How much charge puts NHe⁸⁺'s 1sσ level at −625/18?

An electron in ℝ³ has H = −½Δ − λ(7/r_A + 2/r_B) in atomic units, with A and B fixed 0.12 apart. 1sσ is the lowest level with axial angular momentum 0. We enclose the coupling λ at which its energy is −625/18.

Bounds are rounded outwards (lower ones down, upper ones up), and the denominator ⟨P·WP⟩ is rounded down. Gaps come from the printed bounds.

Put ξ = (r_A+r_B)/0.12, η = (r_B−r_A)/0.12 and ψ = e^(−0.5ξ)P(ξ,η). Times 2r_Ar_B, the equation becomes LP = λWP, with W = 1.08ξ + 0.6η ≥ 0.48 and
LP = −(ξ²−1)(P_ξξ − P_ξ) − 2ξ(P_ξ − 0.5P) − (1−η²)(P_ηη − 0.25P) + 2ηP_η.
L is symmetric for the weight e^(−ξ), under which ξ and η are independent, with ⟨ξ⟩ = 2, ⟨ξ²⟩ = 5, ⟨ξ³⟩ = 16, ⟨ξ⁴⟩ = 65, ⟨η²⟩ = 1/3, ⟨η⁴⟩ = 1/5, ⟨η⁶⟩ = 1/7 and ⟨η⁸⟩ = 1/9.

λ is the lowest eigenvalue of this problem, and Temple's bound needs a floor ρ under the second. The values of 1/λ are the eigenvalues of the attraction relative to −½Δ + 625/18. For one charge Z they are (3/25)Z times 1 (once), 1/2, 1/3, …, from hydrogen's levels at m = 0. By Weyl's inequality, the sum's second is at most A's second plus B's first. So 1/λ₂ ≤ (21/25)(1/2) + (6/25)(1), and ρ = 50/33 will do. Adding the two top ones already gives λ ≥ 25/27.

L acts as
L(1) = 0.25 + ξ − 0.25η²,
L(η) = 2.25η + ξη − 0.25η³,
L(η²) = −2 + 6.25η² + ξη² − 0.25η⁴,
L(ξ) = −1 − 1.75ξ + 2ξ² − 0.25ξη²,
so P = 54 + ξ + 16η + 4η² has LP = 4.5 + 52.25ξ + 36η + 2ξ² + 16ξη + 11.5η² + 3.75ξη² − 4η³ − η⁴ and WP = 58.32ξ + 32.4η + 1.08ξ² + 17.88ξη + 9.6η² + 4.32ξη² + 2.4η³.
Then ⟨P·LP⟩/⟨P·WP⟩ ≈ 7596.129/7789.472, the mean, is between 0.97517 and 0.97518, so λ ≤ 0.97518. The residual f = LP − 0.98WP is
4.5 − 4.9036ξ + 4.248η + 0.9416ξ² − 1.5224ξη + 2.092η² − 0.4836ξη² − 6.352η³ − η⁴.
Averaged over η, f² is about 26.101 − 51.170ξ + 35.857ξ² − 9.5380ξ³ + 0.88661ξ⁴, and its exact coefficients give ⟨f²⟩ ≤ 8.07. The variance is at most ⟨f²/W⟩/⟨P·WP⟩, and W ≥ 0.48 puts that under 8.07/(0.48×7789.472) ≤ 0.00216. Temple's bound, mean − variance/(ρ − mean), is λ ≥ 0.97517 − 0.00216/(50/33 − 0.97518) ≥ 0.9711.

Goerisch's device recovers what W ≥ 0.48 wastes: for any polynomial w, ⟨f²/W⟩ ≤ 2⟨fw⟩ − ⟨Ww²⟩ + ⟨(f−Ww)²⟩/0.48. From 16.9 at w = 0, the best w of degrees (0,1) in ξ and η gives 11.4 (λ ≥ 0.97245), (1,2) gives 6.30 (λ ≥ 0.97367), (1,4) gives 5.01 (λ ≥ 0.97397), (2,6) gives 3.38 (λ ≥ 0.97436) and (4,8) gives 2.70 (λ ≥ 0.97452).

At w = 0, dropping any term but the 54 from 54 + ξ + 16η + 4η² leaves [0.76, 1.01] without 16η, [0.947, 0.977] without 4η² and [0.9685, 0.9754] without ξ.

Lehmann's method maximizes Temple's bound over all P of given degrees in ξ and η, still with ρ = 50/33. The small w has the same degrees as P, and the large w, which the gap refers to, one more in ξ and two more in η. Each row raises whichever degree turns out to help more.
degrees | λ ≥ (small w) | λ ≥ (large w) | λ ≤ | gap/λ | time
(0,0) | 0.769 | 0.920 | 1.004 | 8.6% | 1 ms
(0,1) | 0.9498 | 0.9671 | 0.9765 | 0.96% | 2 ms
(0,2) | 0.9711 | 0.9736 | 0.9754 | 0.18% | 3 ms
(1,2) | 0.97392 | 0.97456 | 0.97503 | 0.048% | 7 ms
(2,2) | 0.97443 | 0.97477 | 0.97501 | 0.025% | 10 ms
(2,3) | 0.974800 | 0.974897 | 0.974991 | 0.0096% | 30 ms
(3,3) | 0.974925 | 0.974955 | 0.974987 | 0.0033% | 40 ms
(4,3) | 0.974962 | 0.974974 | 0.974986 | 0.0012% | 60 ms
(5,3) | 0.9749742 | 0.9749802 | 0.9749856 | 0.00055% | 0.1 s

By scaling, charges 7 and 2 at the distance 0.12λ have the energy (−625/18)/λ². By the virial theorem, distance times energy falls as they part, so NHe⁸⁺ at 0.12 has 1sσ below (−625/18)/0.974986 ≤ −35.61.